A lower bound worked in full for selenium dioxide (SeO₂), (4e, 3o)

The model geometry is C2v, with these bond lengths in Å: each Se–O 1.60. Angle: O1–Se–O2 115°. H is the Coulomb Hamiltonian of 4 electrons in the 3 natural orbitals of a ¹A₁ CASSCF/cc-pVDZ solution, with 23 inner orbitals (12 a₁, 1 a₂, 3 b₁, 7 b₂) kept full.

Orbitals (C2v labels; main atomic weights):
1 (b₁): π(Se–O); Se 4p 55%, O 2p 44%
2 (a₂): nonbonding π; O 2p 98%
3 (b₁): π*(Se–O); O 2p 55%, Se 4p 44%

With E_pq = Σ_σ a†_pσ a_qσ, and leaving out the constant energy of the nuclei and inner orbitals, H = Σ h_pq E_pq + ½ Σ (pq|rs)(E_pq E_rs − δ_qr E_ps). The integrals below, rounded to whole millihartrees (mEh), define this finite model, whose lower bounds say nothing about the continuum. Those not related to them by permutation symmetry are zero.
h₁₁ = −1578, h₂₂ = −1535, h₃₃ = −1312, h₁₃ = 92
(11|11) = 379, (22|22) = 467, (33|33) = 420, (11|22) = 374, (11|33) = 383, (22|33) = 424
(12|12) = 134, (13|13) = 94, (23|23) = 173
(11|13) = −2, (12|23) = −144, (13|22) = −97, (13|33) = −46

Enclose its lowest singlet energy E by a trial state and a certificate short enough to check.

Energy bounds are rounded outwards (lower ones down, upper ones up), and floors on eigenvalues are rounded down. Gaps come from the printed energies.

The determinant Φ with occupations |220⟩ has E₀ = 2h₁₁ + 2h₂₂ + (11|11) + (22|22) + 4(11|22) − 2(12|12) = −4152. These orthogonal functions have its spin:
E₃₂²Φ/2, with coupling to Φ (23|23) = 173, lies −2h₂₂ + 2h₃₃ − (22|22) + (33|33) − 4(11|22) + 4(11|33) + 2(12|12) − 2(13|13) = 515 above it
E₃₁²Φ/2, with coupling to Φ (13|13) = 94, lies −2h₁₁ + 2h₃₃ − (11|11) + (33|33) − 4(11|22) + 4(22|33) + 2(12|12) − 2(23|23) = 695 above it
On Φ and these, H − E₀ has the lower triangle [0; 173, 515; 94, 134, 695]. The coefficients 1, −0.29, −0.07 give E ≤ −4152 − 61.3426/1.089 ≤ −4208.32. Full CI, which is numerically exact, gives E ≤ −4208.350, so the correlation energy E₀ − E is 56.350 mEh.

On 4 electrons, H is a sum over pairs of K = (h + h′)/3 + v, where h and h′ act on the pair's two electrons and v is their repulsion. A singlet has on average 3 singlet and 3 triplet pairs. Each costs at least K's lowest eigenvalue for its spin (the D condition). The normalized pair 11 has 2×(−1578)/3 + 379 = −673.0, and 12 has (−1578 − 1535)/3 + 374 ± 134. Here are K's blocks, as rounded lower triangles, each with a floor on its eigenvalues that was proved by exact elimination.
Singlet 11, 13, 22, 33: [−673.0; 40.5, −486.3; 134.0, −203.6, −556.3; 94.0, −21.7, 173.0, −454.7] ≥ −840.0
Singlet 12, 23: [−529.7; −210.3, −352.0] ≥ −669.2
Triplet 12, 23: [−797.7; −77.7, −698.0] ≥ −840.2
Triplet 13: at least −674.4
So E ≥ −3×840.0 − 3×840.2 = −5040.6, a gap of 1477% of the correlation energy.

Holes give the Q condition. The full shell has the Fock elements F₁₁ = −1578 + 379 + 2×374 − 134 + 2×383 − 94 = 87, F₂₂ = −1535 + 467 + 2×374 − 134 + 2×424 − 173 = 221, F₃₃ = −1312 + 420 + 2×383 − 94 + 2×424 − 173 = 455 and F₁₃ = −6, and the energy tr(h + F) = −3662. Its 2 holes have −F for h and the same repulsion, and form one singlet pair.
Singlet 11, 13, 22, 33: [205.00; 5.66, −65.00; 134.00, −203.65, 25.00; 94.00, −56.57, 173.00, −490.00] ≥ −546.36
Singlet 12, 23: [200.00; −235.00, −79.00] ≥ −212.79
So E ≥ −3662 − 546.36 = −4208.36, which is exact but for rounding, since any state of one pair is allowed.